Temple and Schur bounds for Cu₅ as an open chain of 5

All 5 sites are Cu²⁺ (s = 1/2). H = Σ J Sᵢ·Sⱼ over 4 bonds (model values, cm⁻¹):
J = 10 on 1–2, 2–3, 3–4
J = 9 on 4–5
Bound E(S), the lowest energy of total spin S, and find the ground state's spin.

Bounds are rounded outwards (lower ones down, upper ones up), and the squared elements w and the terms of Schur's sum are rounded up. Errors and differences come from the printed numbers.

With S(…) summing spins, H is H₀ = 10 S(1,3)·S₂ + 9 S₄·S₅ plus V = 10 S₃·S₄. If S(1,3), S(1,2,3) and S(4,5) have spins a, b and c, H₀ has Kambe's levels ε = −5 a(a+1) + 5 b(b+1) + 4.5 c(c+1) − 10.5. Also 10 S₃·S₄ ≥ −10×(1/2)×(1/2 + 1) = −7.5.

By Weyl, a sector's nth level is at least its nth ε − 7.5; ρ is this bound for n = 2. Its first Kambe state has ⟨H⟩ = η ≥ E, where each bond of V adds J × projection factors × the dot product of the groups it joins. V's squared elements w to other states follow from 6j symbols, and only nonzero ones are listed. Temple gives E ≥ η − Σw/(ρ − η) if η < ρ. The Schur complement gives E ≥ L if L < ρ and Σ w/(ε − 7.5 − L) ≤ η − L.

S = 1/2, 5 multiplets: (a, b, c) = (1, 1/2, 0) at ε = −16.75, (1, 1/2, 1) at −7.75, (0, 1/2, 0) at −6.75, (0, 1/2, 1) at 2.25, …
  η = −16.75 + 0 = −16.75, and ρ = −15.25.
  To (1, 1/2, 1) at −7.75: w = 10²×1/12 < 8.334
  To (0, 1/2, 1) at 2.25: w = 10²×1/16 = 6.25
  To (1, 3/2, 1) at 7.25: w = 10²×1/24 < 4.167
  Temple: E ≥ −16.75 − 18.751/1.5 ≥ −29.26, worse than Weyl's −24.25.
  Schur: L = −19.42 works, as 8.334/4.17 + 6.25/14.17 + 4.167/19.17 ≤ 1.999 + 0.442 + 0.218 = 2.659 ≤ 2.67.

S = 3/2, 4 multiplets: (a, b, c) = (1, 1/2, 1) at ε = −7.75, (1, 3/2, 0) at −1.75, (0, 1/2, 1) at 2.25, (1, 3/2, 1) at 7.25.
  η = −7.75 + 10×(2/3)×(1/2)×(1/2) = −73/12, between −6.084 and −6.083, and ρ = −9.25.
  To (1, 3/2, 0) at −1.75: w = 10²×1/48 < 2.084
  To (0, 1/2, 1) at 2.25: w = 10²×1/48 < 2.084
  To (1, 3/2, 1) at 7.25: w = 10²×5/144 < 3.473
  Temple fails, as η ≥ ρ.
  Schur: L = −9.94 works, as 2.084/0.69 + 2.084/4.69 + 3.473/9.69 ≤ 3.021 + 0.445 + 0.359 = 3.825 ≤ 3.856.

Diagonalization certifies −18.715 ≤ E(1/2) ≤ −18.714. Errors from that upper end, relative to η − E ≈ −16.75 + 18.714 = 1.964, with Schur and Ritz keeping the lowest Kambe states exactly:
  Weyl: ≥ −24.25 (282%)
  Temple: ≥ −29.26 (537%)
  1 state: ≥ −19.42 (36%), ≤ −16.75 (100%)
  2 states: ≥ −19.17 (23%), ≤ −17.96 (38%)
  3 states: ≥ −18.99 (14%), ≤ −18.04 (34%)
  4 states: ≥ −18.733 (0.97%), ≤ −18.627 (4.4%)

For other spins Weyl gives E(5/2) ≥ −0.25 from (1, 3/2, 1). So S = 1/2 is lowest, by between −9.94 + 18.714 = 8.774 and −6.083 + 18.715 = 12.632 cm⁻¹.